The curvature of the energy in N for hard-core bosons on a Möbius ladder of four rungs

The bonds ⟨ij⟩ are 1–2, 1–5, 1–8, 2–3, 2–6, 3–4, 3–7, 4–5, 4–8, 5–6, 6–7, 7–8. N bosons, at most one to a site, have H = Σ [V nᵢnⱼ − t(bᵢ†bⱼ + bⱼ†bᵢ)]. With E(N) the lowest eigenvalue, is G = E(N + 1) + E(N − 1) − 2E(N) positive?
  (a) N = 3; t = 3 on 1–5, 2–6, 3–7, 4–8 and 1 elsewhere; V = −1 on 1–5, 2–6, 3–7, 4–8 and 6 elsewhere
  (b) N = 3; t = 3 on 1–5, 2–6, 3–7, 4–8 and 2 elsewhere; V = 6

Bounds are rounded outwards (lower ones down, upper ones up). Percentages come from the rounded numbers as printed.

(a) Take N = 2. No off-diagonal element is positive, so by Perron–Frobenius some ground state is nonnegative and has every symmetry. Up to the site permutations (1 2 3 4 5 6 7 8) and (1 3)(4 8)(5 7), the amplitudes (with their weights) are ψ₁ on 11000000 (8), ψ₂ on 10100000 (8), ψ₃ on 10010000 (8), ψ₄ on 10001000 (4). The weight w counts the configurations that share an amplitude. H is symmetric for the squared norm Σ wψ², and ⟨H⟩ = Σ wψ(Hψ)/Σ wψ². On the amplitudes, H acts as
  (Hψ)₁ = 6ψ₁ − 2ψ₂ − 6ψ₃
  (Hψ)₂ = −2ψ₁ − 6ψ₂ − 2ψ₃
  (Hψ)₃ = −6ψ₁ − 2ψ₂ − 2ψ₄
  (Hψ)₄ = −4ψ₃ − ψ₄
For any positive ψ, the lowest level is a weighted average of the entry-by-entry ratios Hψ/ψ, as the overlap of ψ with that nonnegative ground state shows. So the least ratio is a lower bound (Barta), while ⟨H⟩ is an upper bound. ψ = (11, 26, 17, 10) gives Hψ = (−88, −212, −138, −78), with ratios of about −8, −8.15, −8.12, −7.8. The least gives E(2) ≥ −106/13 ≥ −8.1539, and ⟨H⟩ = (−7744 − 44096 − 18768 − 3120)/(968 + 5408 + 2312 + 400) = −576/71 ≤ −8.1126.

Take N = 3. The amplitudes (with their weights) are ψ₁ on 11100000 (8), ψ₂ on 11010000 (16), ψ₃ on 11001000 (16), ψ₄ on 10101000 (8), ψ₅ on 10100100 (8). Now
  (Hψ)₁ = 12ψ₁ − 8ψ₂ − 3ψ₅
  (Hψ)₂ = −4ψ₁ + 2ψ₂ − ψ₃ − ψ₄ − 3ψ₅
  (Hψ)₃ = −ψ₂ + ψ₃ − ψ₄ − ψ₅
  (Hψ)₄ = −2ψ₂ − 2ψ₃ − 4ψ₄ − 2ψ₅
  (Hψ)₅ = −3ψ₁ − 6ψ₂ − 2ψ₃ − 2ψ₄ − 2ψ₅
ψ = (13, 19, 9, 29, 36) gives Hψ = (−104, −160, −75, −244, −301), with ratios of about −8, −8.42, −8.33, −8.41, −8.36. The least gives E(3) ≥ −160/19 ≥ −8.4211, and ⟨H⟩ = (−10816 − 48640 − 10800 − 56608 − 86688)/(1352 + 5776 + 1296 + 6728 + 10368) ≤ −8.3680.

Take N = 4. The amplitudes (with their weights) are ψ₁ on 11110000 (8), ψ₂ on 11101000 (16), ψ₃ on 11100100 (8), ψ₄ on 11011000 (8), ψ₅ on 11010100 (16), ψ₆ on 11010010 (8), ψ₇ on 11001100 (4), ψ₈ on 10101010 (2). Now
  (Hψ)₁ = 12ψ₁ − 2ψ₂ − 6ψ₆
  (Hψ)₂ = −ψ₁ + 11ψ₂ − ψ₃ − ψ₄ − 6ψ₅ − ψ₆
  (Hψ)₃ = −2ψ₂ + 11ψ₃ − 6ψ₄ − 2ψ₅
  (Hψ)₄ = −2ψ₂ − 6ψ₃ + 11ψ₄ − 2ψ₅
  (Hψ)₅ = −6ψ₂ − ψ₃ − ψ₄ + 5ψ₅ − 2ψ₆ − ψ₇ − ψ₈
  (Hψ)₆ = −6ψ₁ − 2ψ₂ − 4ψ₅
  (Hψ)₇ = −4ψ₅ + 10ψ₇
  (Hψ)₈ = −8ψ₅ − 2ψ₈
ψ = (11, 9, 5, 5, 16, 28, 5, 39) gives Hψ = (−54, −46, −25, −25, −84, −148, −14, −206), with ratios of about −4.91, −5.11, −5, −5, −5.25, −5.29, −2.8, −5.28. The least gives E(4) ≥ −37/7 ≥ −5.2858, and ⟨H⟩ = (−4752 − 6624 − 1000 − 1000 − 21504 − 33152 − 280 − 16068)/(968 + 1296 + 200 + 200 + 4096 + 6272 + 100 + 3042) ≤ −5.2170.

Hence G ≥ −5.2858 − 8.1539 − 2·(−8.368) = 3.2963 and G ≤ −5.217 − 8.1126 − 2·(−8.4211) = 3.5126, a range of 6.4% of the uncertified numerical value 3.403. So G > 0, and at any chemical potential μ strictly between −0.2141 and 3.0822, E − μN is lower at N = 3 than at 2 or 4.

(b) Take N = 2. Up to the site permutations (1 2 3 4 5 6 7 8) and (1 3)(4 8)(5 7), the amplitudes (with their weights) are ψ₁ on 11000000 (8), ψ₂ on 10100000 (8), ψ₃ on 10010000 (8), ψ₄ on 10001000 (4). Now
  (Hψ)₁ = 6ψ₁ − 4ψ₂ − 6ψ₃
  (Hψ)₂ = −4ψ₁ − 6ψ₂ − 4ψ₃
  (Hψ)₃ = −6ψ₁ − 4ψ₂ − 4ψ₄
  (Hψ)₄ = −8ψ₃ + 6ψ₄
ψ = (18, 35, 27, 13) gives Hψ = (−194, −390, −300, −138), with ratios of about −10.78, −11.14, −11.11, −10.62. The least gives E(2) ≥ −78/7 ≥ −11.1429, and ⟨H⟩ = (−27936 − 109200 − 64800 − 7176)/(2592 + 9800 + 5832 + 676) ≤ −11.0641.

Take N = 3. The amplitudes (with their weights) are ψ₁ on 11100000 (8), ψ₂ on 11010000 (16), ψ₃ on 11001000 (16), ψ₄ on 10101000 (8), ψ₅ on 10100100 (8). Now
  (Hψ)₁ = 12ψ₁ − 10ψ₂ − 3ψ₅
  (Hψ)₂ = −5ψ₁ + ψ₂ − 2ψ₃ − 2ψ₄ − 3ψ₅
  (Hψ)₃ = −2ψ₂ + 7ψ₃ − 2ψ₄ − 2ψ₅
  (Hψ)₄ = −4ψ₂ − 4ψ₃ + 3ψ₄ − 4ψ₅
  (Hψ)₅ = −3ψ₁ − 6ψ₂ − 4ψ₃ − 4ψ₄ − 4ψ₅
ψ = (11, 16, 7, 16, 31) gives Hψ = (−121, −178, −77, −168, −345), with ratios of about −11, −11.125, −11, −10.5, −11.13. The least gives E(3) ≥ −345/31 ≥ −11.1291, and ⟨H⟩ = (−10648 − 45568 − 8624 − 21504 − 85560)/(968 + 4096 + 784 + 2048 + 7688) = −5372/487 ≤ −11.0308.

Take N = 4. The amplitudes (with their weights) are ψ₁ on 11110000 (8), ψ₂ on 11101000 (16), ψ₃ on 11100100 (8), ψ₄ on 11011000 (8), ψ₅ on 11010100 (16), ψ₆ on 11010010 (8), ψ₇ on 11001100 (4), ψ₈ on 10101010 (2). Now
  (Hψ)₁ = 12ψ₁ − 4ψ₂ − 6ψ₆
  (Hψ)₂ = −2ψ₁ + 18ψ₂ − 2ψ₃ − 2ψ₄ − 6ψ₅ − 2ψ₆
  (Hψ)₃ = −4ψ₂ + 18ψ₃ − 6ψ₄ − 4ψ₅
  (Hψ)₄ = −4ψ₂ − 6ψ₃ + 18ψ₄ − 4ψ₅
  (Hψ)₅ = −6ψ₂ − 2ψ₃ − 2ψ₄ + 12ψ₅ − 4ψ₆ − 2ψ₇ − 2ψ₈
  (Hψ)₆ = −6ψ₁ − 4ψ₂ − 8ψ₅
  (Hψ)₇ = −8ψ₅ + 24ψ₇
  (Hψ)₈ = −16ψ₅ + 12ψ₈
ψ = (8, 5, 3, 3, 8, 21, 3, 7) gives Hψ = (−50, −28, −16, −16, −50, −132, 8, −44), with ratios of about −6.25, −5.6, −5.33, −5.33, −6.25, −6.29, 2.67, −6.29. The least gives E(4) ≥ −44/7 ≥ −6.2858, and ⟨H⟩ = (−3200 − 2240 − 384 − 384 − 6400 − 22176 + 96 − 616)/(512 + 400 + 72 + 72 + 1024 + 3528 + 36 + 98) = −5884/957 ≤ −6.1483.

Hence G ≥ −6.2858 − 11.1429 − 2·(−11.0308) = 4.6329 and G ≤ −6.1483 − 11.0641 − 2·(−11.1291) = 5.0458, a range of 8.5% of the numerical value 4.833. So G > 0, and at any chemical potential μ strictly between 0.1121 and 4.745, E − μN is lower at N = 3 than at 2 or 4.